A lower bound worked in full for propadienone (H₂CCCO) with C1–C2 at 2.6 Å, (4e, 4o)

The model geometry is planar Cs, with these bond lengths in Å: C1–C2 1.31; C2–C3 1.27; C3–O 1.17; C1–H1 1.08; C1–H2 1.08. Angles: C3–C2–C1 160°, O–C3–C2 169°, H1–C1–C2 121°, H2–C1–C2 123°. Dihedrals: O–C3–C2–C1 180°, C3–C2–C1–H1 180°. From there C1–C2 is set to 2.6 Å, the pieces moving rigidly. H is the Coulomb Hamiltonian of 4 electrons in the 4 natural orbitals of a ¹A′ CASSCF/cc-pVDZ solution, with 12 inner orbitals (11 a′, 1 a″) kept full.

Orbitals (Cs labels; main atomic weights):
1 (a′): σ(C1–C2); C2 2p 38%, C1 2p 34%
2 (a″): π(C1–C2); C1 2p 48%, C2 2p 37%
3 (a″): π*(C1–C2); C1 2p 51%, C2 2p 33%
4 (a′): σ*(C1–C2); C1 2p 40%, C2 2p 26%, C2 2s 14%

With E_pq = Σ_σ a†_pσ a_qσ, and leaving out the constant energy of the nuclei and inner orbitals, H = Σ h_pq E_pq + ½ Σ (pq|rs)(E_pq E_rs − δ_qr E_ps). The integrals below, rounded to whole millihartrees (mEh), define this finite model, whose lower bounds say nothing about the continuum. Those not related to them by permutation symmetry are zero.
h₁₁ = −1479, h₂₂ = −1258, h₃₃ = −1238, h₄₄ = −1380, h₁₄ = −14, h₂₃ = −1
(11|11) = 418, (22|22) = 338, (33|33) = 349, (44|44) = 452, (11|22) = 336, (11|33) = 336, (11|44) = 428, (22|33) = 343, (22|44) = 352, (33|44) = 354
(12|12) = 21, (13|13) = 16, (14|14) = 175, (23|23) = 172, (24|24) = 21, (34|34) = 24
(11|14) = 6, (11|23) = −5, (12|13) = −2, (12|24) = −3, (12|34) = 22, (13|24) = 18, (13|34) = −4, (14|22) = −9, (14|23) = 139, (14|33) = −15, (14|44) = −19, (22|23) = −18, (23|33) = −26, (23|44) = −29, (24|34) = −4

Enclose its lowest singlet energy E by a trial state and a certificate short enough to check.

Energy bounds are rounded outwards (lower ones down, upper ones up), and floors on eigenvalues and the certificate's constant are rounded down. Gaps come from the printed energies.

The determinant Φ with occupations |2200⟩ has E₀ = 2h₁₁ + 2h₂₂ + (11|11) + (22|22) + 4(11|22) − 2(12|12) = −3416. These orthogonal functions have its spin:
E₃₂²Φ/2, with coupling to Φ (23|23) = 172, lies −2h₂₂ + 2h₃₃ − (22|22) + (33|33) − 4(11|22) + 4(11|33) + 2(12|12) − 2(13|13) = 61 above it
E₄₁²Φ/2, with coupling to Φ (14|14) = 175, lies −2h₁₁ + 2h₄₄ − (11|11) + (44|44) − 4(11|22) + 4(22|44) + 2(12|12) − 2(24|24) = 296 above it
E₃₁²E₄₂²Φ/4, with coupling to Φ 0
E₃₁E₄₂Φ, with squared norm 4 and coupling to Φ 4(13|24) − 2(14|23) = −206
On Φ and these, H − E₀ has the lower triangle [0; 172, 61; 175, 0, 296; 0, 175, 172, 349; −206, −322, −322, −206, 204]. The coefficients 1, −1.03, −0.58, 0.41, −0.2 give E ≤ −3416 − 646.996/2.7254 ≤ −3653.39. Full CI, which is numerically exact, gives E ≤ −3669.342, so the correlation energy E₀ − E is 253.342 mEh.

On 4 electrons, H is a sum over pairs of K = (h + h′)/3 + v, where h and h′ act on the pair's two electrons and v is their repulsion. A singlet has on average 3 singlet and 3 triplet pairs. Each costs at least K's lowest eigenvalue for its spin (the D condition). The normalized pair 11 has 2×(−1479)/3 + 418 = −568.0, and 12 has (−1479 − 1258)/3 + 336 ± 21. Here are K's blocks, as rounded lower triangles, each with a floor on its eigenvalues that was proved by exact elimination.
Singlet 11, 14, 22, 23, 33, 44: [−568.0; 1.9, −350.0; 21.0, −4.2, −500.7; −2.8, 40.0, −25.9, −317.0; 16.0, −5.7, 172.0, −37.2, −476.3; 175.0, −33.5, 21.0, −5.7, 24.0, −468.0] ≥ −701.8
Singlet 12, 13, 24, 34: [−555.3; −7.3, −553.7; −16.7, 161.0, −506.3; 157.0, −23.7, −33.3, −494.7] ≥ −693.3
Triplet 12, 13, 24, 34: [−597.3; −3.3, −585.7; 10.7, −117.0, −548.3; −121.0, 15.7, −25.3, −542.7] ≥ −694.6
Triplet 14, 23: [−700.0; 4.0, −661.0] ≥ −700.5
So E ≥ −3×701.8 − 3×700.5 = −4206.9, a gap of 212% of the correlation energy.

Holes give the Q condition. The full shell has the Fock elements F₁₁ = −1479 + 418 + 2×336 − 21 + 2×336 − 16 + 2×428 − 175 = 927, F₂₂ = −1258 + 338 + 2×336 − 21 + 2×343 − 172 + 2×352 − 21 = 928, F₃₃ = −1238 + 349 + 2×336 − 16 + 2×343 − 172 + 2×354 − 24 = 965, F₄₄ = −1380 + 452 + 2×428 − 175 + 2×352 − 21 + 2×354 − 24 = 1120, F₁₄ = −68 and F₂₃ = −107, and the energy tr(h + F) = −1415. Its 4 holes have −F for h and the same repulsion, and form 3 singlet and 3 triplet pairs.
Singlet 11, 14, 22, 23, 33, 44: [−200.0; 40.5, −79.3; 21.0, −4.2, −280.7; −2.8, 40.0, 25.0, −116.0; 16.0, −5.7, 172.0, 13.7, −294.3; 175.0, 5.2, 21.0, −5.7, 24.0, −294.7] ≥ −460.4
Singlet 12, 13, 24, 34: [−261.3; 28.7, −278.7; 10.7, 161.0, −309.7; 157.0, 3.7, 2.7, −317.0] ≥ −460.6
Triplet 12, 13, 24, 34: [−303.3; 32.7, −310.7; −16.7, −117.0, −351.7; −121.0, −11.7, 10.7, −365.0] ≥ −462.1
Triplet 14, 23: [−429.3; 4.0, −460.0] ≥ −460.6
So E ≥ −1415 − 3×460.6 − 3×462.1 = −4183.1, a gap of 203%.

Subtracting squares first does better. Let γ_pq = ⟨E_pq⟩ and Γ_pq,rs = Σ_στ ⟨a†_pσ a†_qτ a_sτ a_rσ⟩ = Γ_qp,sr = Γ_rs,pq in a real state, so that ⟨H⟩ = Σ h_pq γ_pq + ½ Σ (pr|qs) Γ_pq,rs. ‖B‖² is ⟨B†B⟩ summed over any spin components, P†_pq = a†_p↑a†_q↓ + a†_q↑a†_p↓ (one term if p = q), and σ_pq = a†_p σ a_q with Pauli's matrices.
s₁ = ‖E₁₄ + 0.74E₂₃ + 0.71E₃₂ + 0.58E₄₁‖² = 0.3364γ₁₁ + 0.5041γ₂₂ + 0.5476γ₃₃ + γ₄₄ + 1.3364Γ₁₄,₄₁ + 1.0517Γ₂₃,₃₂ + 1.16Γ₁₁,₄₄ + 2.2784Γ₁₂,₄₃ + 2.3036Γ₁₃,₄₂ + 1.0508Γ₂₂,₃₃
s₂ = ‖P†₁₁ + 0.56P†₁₄ + 0.48P†₄₄‖² = 1.8576 − 1.3136γ₁₁ − 0.544γ₄₄ − 1.6576γ₁₄ + 0.5Γ₁₁,₁₁ + 0.3136Γ₁₄,₁₄ + 0.3136Γ₁₄,₄₁ + 0.1152Γ₄₄,₄₄ + 1.12Γ₁₁,₁₄ + 0.48Γ₁₁,₄₄ + 0.5376Γ₁₄,₄₄
s₃ = ‖E₂₃ + 0.75E₃₂ − 0.66E₄₄‖² = 0.5625γ₂₂ + γ₃₃ + 0.4356γ₄₄ + 1.5625Γ₂₃,₃₂ + 0.4356Γ₄₄,₄₄ + 1.5Γ₂₂,₃₃ − 2.31Γ₂₄,₃₄
s₄ = ‖E₁₂ + 0.72E₄₃ + 0.29E₂₁‖² = 0.0841γ₁₁ + γ₂₂ + 0.5184γ₃₃ + 1.0841Γ₁₂,₂₁ + 0.5184Γ₃₄,₄₃ + 0.58Γ₁₁,₂₂ + 1.44Γ₁₃,₂₄ + 0.4176Γ₁₄,₂₃
s₅ = ‖σ₁₁ − 0.98σ₃₃ − 0.66σ₄₄ + 0.64σ₂₂‖² = 3γ₁₁ + 1.2288γ₂₂ + 2.8812γ₃₃ + 1.3068γ₄₄ − 3Γ₁₁,₁₁ − 1.28Γ₁₂,₁₂ − 2.56Γ₁₂,₂₁ + 1.96Γ₁₃,₁₃ + 3.92Γ₁₃,₃₁ + 1.32Γ₁₄,₁₄ + 2.64Γ₁₄,₄₁ − 1.2288Γ₂₂,₂₂ + 1.2544Γ₂₃,₂₃ + 2.5088Γ₂₃,₃₂ + 0.8448Γ₂₄,₂₄ + 1.6896Γ₂₄,₄₂ − 2.8812Γ₃₃,₃₃ − 1.2936Γ₃₄,₃₄ − 2.5872Γ₃₄,₄₃ − 1.3068Γ₄₄,₄₄
s₆ = ‖P†₁₄ + 0.87P†₂₃ + 0.56P†₂₂ + 0.56P†₃₃‖² = 4.141 − γ₁₁ − 1.0705γ₂₂ − 1.0705γ₃₃ − γ₄₄ − 1.9488γ₂₃ + Γ₁₄,₁₄ + Γ₁₄,₄₁ + 0.1568Γ₂₂,₂₂ + 0.7569Γ₂₃,₂₃ + 0.7569Γ₂₃,₃₂ + 0.1568Γ₃₃,₃₃ + 1.12Γ₁₄,₂₂ + 1.74Γ₁₄,₂₃ + 1.74Γ₁₄,₃₂ + 1.12Γ₁₄,₃₃ + 0.9744Γ₂₂,₂₃ + 0.3136Γ₂₂,₃₃ + 0.9744Γ₂₃,₃₃
s₇ = ‖E₃₃ − 0.92E₄₄ + 0.91E₂₂ − 0.86E₁₁‖² = 0.7396γ₁₁ + 0.8281γ₂₂ + γ₃₃ + 0.8464γ₄₄ + 0.7396Γ₁₁,₁₁ − 1.5652Γ₁₂,₁₂ − 1.72Γ₁₃,₁₃ + 1.5824Γ₁₄,₁₄ + 0.8281Γ₂₂,₂₂ + 1.82Γ₂₃,₂₃ − 1.6744Γ₂₄,₂₄ + Γ₃₃,₃₃ − 1.84Γ₃₄,₃₄ + 0.8464Γ₄₄,₄₄

In ⟨H⟩ − 108s₁ − 43.3s₂ − 13s₃ − 13.5s₄ − 2s₅ − 13s₆ − s₇, these coefficients change:
constant: −1.8576×43.3 − 4.141×13 ≥ −134.27
γ₁₁: −1479 − 0.3364×108 + 1.3136×43.3 − 0.0841×13.5 − 3×2 + 13 − 0.7396×1 ≈ −1453.33
γ₂₂: −1258 − 0.5041×108 − 0.5625×13 − 13.5 − 1.2288×2 + 1.0705×13 − 0.8281×1 ≈ −1322.62
γ₃₃: −1238 − 0.5476×108 − 13 − 0.5184×13.5 − 2.8812×2 + 1.0705×13 − 1 ≈ −1309.99
γ₄₄: −1380 − 108 + 0.544×43.3 − 0.4356×13 − 1.3068×2 + 13 − 0.8464×1 ≈ −1460.57
γ₁₄: −28 + 1.6576×43.3 ≈ 43.77
γ₂₃: −2 + 1.9488×13 ≈ 23.33
Γ₁₁,₁₁: 209 − 0.5×43.3 + 3×2 − 0.7396×1 ≈ 192.61
Γ₁₂,₁₂: 336 + 1.28×2 + 1.5652×1 ≈ 340.13
Γ₁₂,₂₁: 21 − 1.0841×13.5 + 2.56×2 ≈ 11.48
Γ₁₃,₁₃: 336 − 1.96×2 + 1.72×1 = 333.8
Γ₁₃,₃₁: 16 − 3.92×2 = 8.16
Γ₁₄,₁₄: 428 − 0.3136×43.3 − 1.32×2 − 13 − 1.5824×1 ≈ 397.2
Γ₁₄,₄₁: 175 − 1.3364×108 − 0.3136×43.3 − 2.64×2 − 13 ≈ −1.19
Γ₂₂,₂₂: 169 + 1.2288×2 − 0.1568×13 − 0.8281×1 ≈ 168.59
Γ₂₃,₂₃: 343 − 1.2544×2 − 0.7569×13 − 1.82×1 ≈ 328.83
Γ₂₃,₃₂: 172 − 1.0517×108 − 1.5625×13 − 2.5088×2 − 0.7569×13 ≈ 23.25
Γ₂₄,₂₄: 352 − 0.8448×2 + 1.6744×1 ≈ 351.98
Γ₂₄,₄₂: 21 − 1.6896×2 ≈ 17.62
Γ₃₃,₃₃: 174.5 + 2.8812×2 − 0.1568×13 − 1 ≈ 177.22
Γ₃₄,₃₄: 354 + 1.2936×2 + 1.84×1 ≈ 358.43
Γ₃₄,₄₃: 24 − 0.5184×13.5 + 2.5872×2 ≈ 22.18
Γ₄₄,₄₄: 226 − 0.1152×43.3 − 0.4356×13 + 1.3068×2 − 0.8464×1 ≈ 217.12
Γ₁₁,₁₄: 12 − 1.12×43.3 ≈ −36.5
Γ₁₁,₂₂: 21 − 0.58×13.5 = 13.17
Γ₁₁,₄₄: 175 − 1.16×108 − 0.48×43.3 ≈ 28.94
Γ₁₂,₄₃: 278 − 2.2784×108 ≈ 31.93
Γ₁₃,₂₄: 44 − 1.44×13.5 = 24.56
Γ₁₃,₄₂: 278 − 2.3036×108 ≈ 29.21
Γ₁₄,₂₂: −6 − 1.12×13 = −20.56
Γ₁₄,₂₃: 44 − 0.4176×13.5 − 1.74×13 ≈ 15.74
Γ₁₄,₃₂: 36 − 1.74×13 = 13.38
Γ₁₄,₃₃: −8 − 1.12×13 = −22.56
Γ₁₄,₄₄: −38 − 0.5376×43.3 ≈ −61.28
Γ₂₂,₂₃: −36 − 0.9744×13 ≈ −48.67
Γ₂₂,₃₃: 172 − 1.0508×108 − 1.5×13 − 0.3136×13 ≈ 34.94
Γ₂₃,₃₃: −52 − 0.9744×13 ≈ −64.67
Γ₂₄,₃₄: −58 + 2.31×13 = −27.97
Sharing each, unrounded, among its equal moments gives new integrals, and a new K.
Singlet 11, 14, 22, 23, 33, 44: [−583.66; −15.49, −575.29; 13.17, −14.54, −544.57; −2.83, 14.56, −28.91, −525.46; 16.00, −15.95, 34.94, −40.23, −518.88; 28.94, −33.01, 21.00, −5.66, 24.00, −539.48] ≥ −598.40
Singlet 12, 13, 24, 34: [−573.71; −3.11, −579.14; −4.70, 26.89, −558.13; 33.97, −11.70, −14.10, −542.91] ≥ −598.07
Triplet 12, 13, 24, 34: [−596.68; 0.89, −595.46; −1.30, −2.33, −593.37; 2.03, 3.70, −6.10, −587.27] ≥ −597.18
Triplet 14, 23: [−572.91; 1.18, −571.95] ≥ −573.71
So E ≥ −134.27 − 3×598.40 − 3×597.18 = −3721.01, a gap of 20%, and with the short trial state −3721.01 ≤ E ≤ −3653.39.

What each square buys, with the weights optimized afresh each time:
square | E ≥ with those up to it | E ≥ with all but it
s₁ | −3787.7 | −4152
s₂ | −3766.2 | −3764.0
s₃ | −3756.1 | −3735.5
s₄ | −3743.8 | −3746.2
s₅ | −3734.5 | −3735.7
s₆ | −3721.8 | −3731.7
s₇ | −3720.3 | −3721.8

A semidefinite program over all squares of aa, a†a† and a†a (DQG) certifies −3674.19 (a gap of 1.9%, in 0.06 s). Adding T1 and T2′, the sums of two squares of cubic operators whose three-electron terms cancel, gives −3669.699 (a gap of 0.14%, in 0.1 s).